One qubit and one mode with transverse coupling

With Pauli matrices X, Y, Z and an untruncated oscillator a, in units of a's quantum,
H = 1.5Z + a†a + 0.6X(a + a†).
Bound the ground energy E from below, by sums of squares and by constraints on the ground state's moments.

Bounds are rounded outwards (lower ones down, upper ones up). Gaps and percentages come from the printed numbers, unless stated otherwise.

H is real and commutes with Z(−1)^(a†a). A Ritz state with up to 6 quanta gives E ≤ −1.59678843, which is S ≈ 0.0968 below the uncoupled level at −1.500. Dropping the square A†A with A = 0.6X + a leaves −0.36 + 1.5Z, so E ≥ −1.8600, a gap of 2.7 S.

Any other squares A†A may be dropped too, if what remains acts on the qubit alone. Letting A combine a, a† and qubit operators of the same symmetry gives −1.6010, closing 98% of that gap. Further terms in A, the best pair first:
Za and Za†: −1.59705, 99.9% closed.

Pruned and rounded, such a certificate is H = R + Σ Qᵢⱼvᵢ†vⱼ, with Q positive semidefinite and given by its lower triangle:
v = (X, iY, a, a†),
Q = [0.83; −0.75, 0.71; 0.38, −0.22, 0.92; 0.22, −0.22, 0, 0.08].
Expanding reproduces H's terms with oscillators, here up to adjoints:
Xa: 0.38 + 0.22 = 0.6
a†a: 0.92 + 0.08 = 1
iYa: 0.22 − 0.22 = 0
What remains is R = −1.62, so E ≥ −1.62. This short version closes 91% of the first gap.

Allowing every A that is linear in the oscillator is the same as minimizing ⟨H⟩ over moments of degree 2 with all ⟨A†A⟩ ≥ 0, and gives −1.59705. An eigenstate also has ⟨[H, O]⟩ = 0, which that optimum violates. For example, with shares from unrounded bounds:
[H, Xa] = −0.6 − Xa + 3iYa has the mean 0.0023. Imposed alone, it closes under 1% of what is left.
[H, iYa] = −0.6Z + 3Xa − iYa − 1.2(Za² + Za†a) has the mean 0.0023. Imposed alone, it closes under 1% of what is left.
A ground state has ⟨O†[H, O]⟩ ≥ 0 as well, since O cannot lower its energy. One case limits the fourth moment:
O = a²: ⟨1.2Xa†²a + 2a†²a²⟩ ≤ 0.

In the table O runs over the products whose commutator fits the degree, and ⟨Oᵢ†[H, Oⱼ]⟩ is a positive matrix.
constraints | moments | lower bound | gap/S | time
degree 2: squares | 7 | −1.59705 | 0.0027 | 20 ms
and [H, O] | 7 | −1.59691 | 0.0013 | 10 ms
and O†[H, O] | 7 | −1.59691 | 0.0013 | 20 ms
degree 4: squares alone | 17 | −1.59705 | 0.0027 | 30 ms
and O†[H, O] for O = a² | 17 | −1.59678915 | 7.4e-6 | 20 ms
and [H, O] | 17 | −1.59678885 | 4.3e-6 | 20 ms
and O†[H, O] | 17 | −1.59678846 | 3.1e-7 | 30 ms
Squares of degree 4 alone gain nothing, as their quartic terms cannot cancel. The solver's residuals are bounded with the ground state's ‖aᵏψ‖ ≤ 0.6ᵏ, which follows from taking those powers for O. Maximizing ⟨H⟩ under the last row's constraints gives E ≤ −1.5967884 with no trial state.

With ⟨H⟩ held below the Ritz bound, the sixth row encloses these moments of the equal mixture of ground states:
moment | first row's optimum (uncertified) | proved
⟨Z⟩ | −0.949 | [−0.9493, −0.9492]
⟨Xa⟩ | −0.175 | [−0.1740, −0.1739]
⟨a²⟩ | 0.105 | [0.1043, 0.1044]
⟨a†a⟩ | 0.037 | [0.0357, 0.0358]